Delsarte–Yudin bounds for 107 particles on the sphere S² with the Hertzian repulsion max(0, 1 − r/0.8)^(5/2)

N = 107 classical particles lie on the unit sphere in ℝ³, and r is the chord between two. The energy E sums max(0, 1 − r/0.8)^(5/2) over all 5671 pairs, and E₀ is its minimum. Particles may coincide.

Bounds are rounded outwards (lower ones down, upper ones up). Gaps and the slack on the trial come from the printed bounds.

Write max(0, 1 − r/0.8)^(5/2) as f(t), with t = x·y = 1 − r²/2. The zonal polynomials of S² are P₁ = t, P₂ = (3t² − 1)/2, P₃ = (5t³ − 3t)/2, P₄ = (35t⁴ − 30t² + 3)/8, P₅ = (63t⁵ − 70t³ + 15t)/8, … By the addition theorem, each structure factor S_k = 1 + (2/107) Σ_pairs P_k(t) is a sum of squares. For h = Σ c_k P_k,
E = 5724.5 c₀ − 53.5 h(1) + Σ_pairs (f − h) + 53.5 Σ_(k≥1) c_k S_k,
so E₀ ≥ 5724.5 c₀ − 53.5 h(1) if h ≤ f and c₁, c₂, … ≥ 0. Numerically f = 0.0203 + 0.0577 P₁ + 0.0860 P₂ + 0.102 P₃ + 0.105 P₄ + 0.0963 P₅ + 0.0811 P₆ + 0.0633 P₇ + 0.0470 P₈ + … No coefficient with 1 ≤ k ≤ 20 is below −10⁻⁵.

Linear programs find h, and interval arithmetic proves h ≤ f. The dual optimum (uncertified) gives a particle w partners at each contact point t, and its first negative S_k shows the least degree worth trying next. Up to degree 4 nothing beats h = 0 noticeably.
degree | t (w) with w ≥ 0.01 | f(t) | lower bound | next S_k ≤ −0.002 (k ≤ 30) | seconds
5 | −0.777 (29.4), −0.01 (47.1), 0.757 (29.5) | 0, 0, 0.006 | 9.2 | S₆ = −33 | 0.1
7 | −0.863 (18.4), −0.348 (34.5), 0.325 (34.5), 0.841 (18.6) | 0, 0, 0, 0.047 | 47.4 | S₈ = −28 | 0.09
9 | −0.907 (12.5), −0.544 (25.3), −0.013 (30.1), 0.519 (25.3), 0.885 (12.8) | 0, 0, 0, 0, 0.102 | 69.17 | S₁₀ = −25 | 0.1
12 | −1 (1.8), …, 0.096 (19.1), 0.437 (17.3), 0.729 (13.4), 0.924 (7.2) | 0, …, 0, 0, 0.002, 0.188 | 74.45 | S₁₃ = −4.7 | 0.07
16 | −1 (1.3), …, 0.213 (17.6), 0.522 (15.1), 0.768 (11.1), 0.931 (6.2) | 0, …, 0, 0, 0.009, 0.21 | 75.030 | S₁₇ = −11 | 0.08
30 | −0.975 (3.4), …, 0.552 (10.9), 0.754 (9), 0.844 (2.6), 0.934 (5.6) | 0, …, 0, 0.005, 0.05, 0.22 | 75.362 | – | 0.1

The best of 300 descents has, numerically, the point group C2, 54 kinds of site and the Delaunay coordinations 5 (×12), 6 (×95), with t from −0.996 to 0.944. Its S_k start 5×10⁻⁹, 7.8×10⁻⁵, 1.3×10⁻⁵, 0.00011, 0.00020, 0.00023, 0.00013, 0.00050. Its verified energy gives 75.362 ≤ E₀ ≤ 75.519. Random positions average 115.22, so the correlation energy (the amount that the upper bound saves) is 39.70. Relative to the correlation energy, the gap is 167% at degree 5, 71% at 7, 16% at 9, 2.7% at 12, 1.2% at 16 and 0.40% at 30.

A short certificate is exactly
h = 0.01673 + 0.0494 P₁ + 0.0725 P₂ + 0.0848 P₃ + 0.0829 P₄ + 0.0725 P₅ + 0.0548 P₆ + 0.0374 P₇ + 0.0202 P₈ + 0.0091 P₉,
with h ≤ f proved on 37 subintervals. It has h(1) = 0.50033 against f(1) = 1, so E₀ ≥ 69.00. Its slack on the trial is 6.52. From unrounded values, the S_k supply 0.1% of that. The table shares out the rest, assigning the trial's pairs to the nearest local minimum of f − h.
t | P₁, P₂, P₃, P₄, P₅, P₆, P₇, P₈, P₉ | f | h | pairs | share of slack
−0.907 | −0.907, 0.734, −0.505, 0.251, −0.006, −0.2, 0.341, −0.405, 0.391 | 0 | −0.00010 | 754 | 13.1%
−0.543 | −0.543, −0.058, 0.414, −0.35, 0.011, 0.281, −0.293, 0.052, 0.207 | 0 | −0.00001 | 1335 | 11.3%
−0.016 | −0.016, −0.5, 0.024, 0.374, −0.03, −0.311, 0.035, 0.271, −0.039 | 0 | −0.00002 | 1518 | 16.3%
0.519 | 0.519, −0.096, −0.429, −0.318, 0.046, 0.309, 0.258, −0.019, −0.248 | 0 | −0.00001 | 1139 | 13.7%
0.755 | 0.755, 0.355, −0.057, −0.341, −0.418, −0.295, −0.055, 0.18, 0.306 | 0.00552 | 0.00461 | 534 | 8.4%
0.885 | 0.885, 0.675, 0.405, 0.122, −0.13, −0.313, −0.403, −0.394, −0.301 | 0.10152 | 0.10146 | 391 | 37.1%

The same h gives E₀ ≥ 0.008365N² − 0.250165N for every N.
N | lower | upper
105 | 65.95 | 72.09
106 | 67.47 | 73.79
107 | 69.00 | 75.519
108 | 70.55 | 77.27
109 | 72.11 | 79.05